Stability against breakup of charges (+5, −2, −2, −1) of masses (5, 1.5, 1.5, 1)

Four point charges move in continuous three-dimensional space, with H = Σ pᵢ²/2mᵢ + Σᵢ<ⱼ qᵢqⱼ/rᵢⱼ and ħ = 1. Particles 1 to 4 have charges +5, −2, −2, −1 and masses 5, 1.5, 1.5, 1. E is the bottom of the spectrum, at zero total momentum, with identical particles symmetric in space. Labels such as 12 name groups of particles. Is there a bound state, and by how much?

All bounds are rounded outwards (lower ones down, upper ones up). Percentages come from the printed numbers and, except the first trial function's, are rounded down.

By the HVZ theorem the continuum starts at the lowest breakup into two fragments. A trial energy proves binding only against lower bounds on those. A fragment with no attraction counts as 0, and a pair with attraction −g/r and ν = 1/mᵢ + 1/mⱼ has −g²/(2ν). Triples are bounded below by a verified local energy (Barta) or by their pairs. Upper bounds come from Gaussians or from their own breakups. Rounded outwards:
12, 13: g = 10, ν = 13/15, energy [−57.693, −57.692]
14: g = 5, ν = 1.2, energy [−10.417, −10.416]
123: [−89.408, −89.229], at least 54% below its pair 12
124, 134: [−62.000, −61.894], at least 7.2% below its pair 12

The breakups, up to symmetry, are:
fragments | their charges | energy
123 + 4 | +1, −1 | [−89.408, −89.229]
124 + 3 | +2, −2 | [−62.000, −61.894]
12 + 34 | +3, −3 | [−57.693, −57.692]
14 + 23 | +4, −4 | [−10.417, −10.416]
234 + 1 | −5, +5 | 0
The lowest is 123 + 4. If the lowest breakup has oppositely charged fragments, their 1/r tail binds them. Here every breakup is of that type. So the system is bound whatever a trial function gives.

A first trial function is exp(−Σ aᵢⱼrᵢⱼ²), with a₁₂ = a₁₃ = 28, a₁₄ = 0.22 and the rest zero. Its kinetic energy is (3/2)Σaν ≈ (3/2)(2 × 28 × 13/15 + 0.22 × 1.2) ≈ 73.2. Each ⟨1/r⟩ is √(8/(πΩ)), where Ω is the pair's resistance in a network of conductances aᵢⱼ: Ω₁₂ = Ω₁₃ = 0.03571, Ω₁₄ = 4.545, Ω₂₃ = 0.07143, Ω₂₄ = Ω₃₄ = 4.581. The potential energy is −20 × 8.445 − 5 × 0.7485 + 4 × 5.971 + 4 × 0.7456 ≈ −145.8. The total, about −72.6, is 19% short of −89.408.

Sums of such Gaussians, symmetrized and with every aᵢⱼ locally optimized as a random search adds terms, under a growing cap on their widths, give in ball arithmetic the upper bounds U. Margins are relative, and rounded down.
Gaussians | U | margin below −89.408 | below −89.229 (no proof) | seconds
1 | −79.8 | −10.8% | −10.6% | 0.02
3 | −88.5 | −1.02% | −0.817% | 0.06
8 | −89.5 | 0.102% | 0.303% | 0.2
20 | −89.692 | 0.317% | 0.518% | 0.7
60 | −89.741 | 0.372% | 0.573% | 1.9
200 | −89.744 | 0.375% | 0.577% | 9.0

U first passes −89.408 with eight Gaussians. The system is bound, by at least 0.336. A separate splitting of H into triples gives E ≥ −90.17, so the binding energy is at most 0.941.

In the last trial state (⟨1/r⟩ is rounded so as to raise the energy, and ⟨r⟩ is uncertified):
pairs | qᵢqⱼ | ⟨1/r⟩ | ⟨r⟩ | ⟨r⟩ of the pair alone
12, 13 | −10 | 10.117 | 0.153 | 0.130
14 | −5 | 1.0849 | 1.46 | 0.360
23 | +4 | 6.0184 | 0.223 | –
24, 34 | +2 | 1.0507 | 1.47 | –